Lower bounds from spin-reflection positivity for a seven-site cluster with 11 bonds in the attractive Hubbard model

The seven sites have one orbital each, and the 11 bonds are 1–2–3–4–5, 1–5, 1–6, 1–7, 2–6, 2–7, 3–6 and 3–7. The Hamiltonian is H = −t Σ hᵢⱼ + U Σ nᵢ↑nᵢ↓, where hᵢⱼ = Σσ (c†ᵢσ cⱼσ + h.c.) hops along a bond. Here t = 1 and U = −3, so energies are in units of t.

E(N) is the lowest energy of this finite lattice model with N electrons. We certify E(8) and its even neighbours.

Bounds are rounded outwards (lower ones down, upper ones up), unless marked ≈. Differences and percentages come from the printed numbers, and errors marked < are rounded up.

Every multiplet of 8 electrons has a state with four of each spin. Its amplitudes form a 35×35 matrix W, indexed by the up and down occupations a and b. H acts as L(W) = TW + WT + D∘W, where T is the one-body operator for four spinless fermions, ∘ multiplies entries and D(a, b) = −3a·b. So D is minus a Gram matrix.

Replacing a Hermitian W by |W| can't raise that term and changes no other, so some lowest state has W₀ ⪰ 0 (Lieb). If W ≻ 0 and L(W) ⪰ eW, then E(8) tr(W₀W) = tr(W₀L(W)) ≥ e tr(W₀W). This matrix form of Barta's bound needs only 35×35 factorizations for 1,225 amplitudes. The one-electron levels are −3.395, −1.058, −0.618, 0, 1.284, 1.618 and 2.169. W = 1 has L(W) = 2T − 12, so the lowest four give e ≈ 2×(−5.071) − 12 = −22.142. The best determinant found gives −17.47569 and a converged Lanczos vector −18.19927. Errors below are measured from the latter, as shares of the correlation energy between the two, 0.72358.

The matrix exp(−βT) is a number-projected BCS state, and multiplying its entries by exp(−gD), a Gutzwiller factor, keeps it positive. With tr W² = 1 and δ = 10⁻⁷ added to the diagonal, the largest e and the Rayleigh quotient bracket E(8) (a dash is below −100):

β | g = 0 | g = 0.05 | g = 0.1 | g = 0.2 | g = 0.3
0.3 | [−19.4, −16.6] | [−19.6, −16.2] | [−19.9, −15.9] | [−20.3, −15.2] | [−20.7, −14.5]
0.5 | [−27.3, −17.41] | [−18.82, −17.30] | [−19.03, −17.0] | [−19.6, −16.3] | [−20.0, −15.5]
0.7 | [−69, −17.65] | [−22.4, −17.72] | [−18.61, −17.64] | [−19.07, −17.1] | [−19.6, −16.3]
1.5 | [–, −17.48] | [−43, −17.85] | [−24.5, −18.06] | [−19.7, −18.02] | [−19.04, −17.47]
3 | [–, −17.31] | [−57, −17.73] | [−37, −17.99] | [−27.6, −18.08] | [−27.1, −17.65]
10 | [–, −17.29] | [–, −17.71] | [–, −17.98] | [–, −18.07] | [–, −17.66]

The best lower bound here, at β = 0.7 and g = 0.1, errs by 57%, and the best upper bound, at β = 3 and g = 0.2, by 16%. The latter state's own lower bound is worse than that of W = 1. Lanczos vectors grown from W = 1 needn't be positive, so δ is tuned for their lower bounds.

steps | least eigenvalue of W | δ | E(8) ≥ | error | E(8) ≤ | error
4 | −0.02 | 0.1 | −18.94 | 102% | −17.462 | 102%
8 | −0.01 | 0.1 | −18.60 | 55% | −18.184 | 2.1%
12 | 0.001 | 0.03 | −18.56 | 50% | −18.19916 | 0.015%
16 | 9×10⁻⁴ | 10⁻⁴ | −18.2045 | 0.72% | −18.19927 | <0.002%

After 47 Lanczos steps, W's eigenvalues begin 0.924, 0.198, 0.195, 0.181 and 0.111. With δ = 10⁻⁷ it proves −18.19929 ≤ E(8) ≤ −18.19927, in <0.01 s. Other sectors go the same way.

N | size of W | free electrons | E(N) ≥ | E(N) ≤ | E(N) − E(N − 2)
2 | 7 | −6.790 | −7.5590 | −7.5589 | –
4 | 21 | −8.906 | −11.7138 | −11.7137 | [−4.1549, −4.1547]
6 | 35 | −10.142 | −15.3856 | −15.3855 | [−3.6719, −3.6717]
8 | 35 | −10.142 | −18.1993 | −18.1992 | [−2.8138, −2.8136]
10 | 21 | −7.574 | −19.4653 | −19.4652 | [−1.2661, −1.2659]
12 | 7 | −4.338 | −20.5110 | −20.5109 | [−1.0458, −1.0456]

So at N = 8 the next pair costs 1.5475 to 1.5479 more than the last, against 2.568 for free electrons.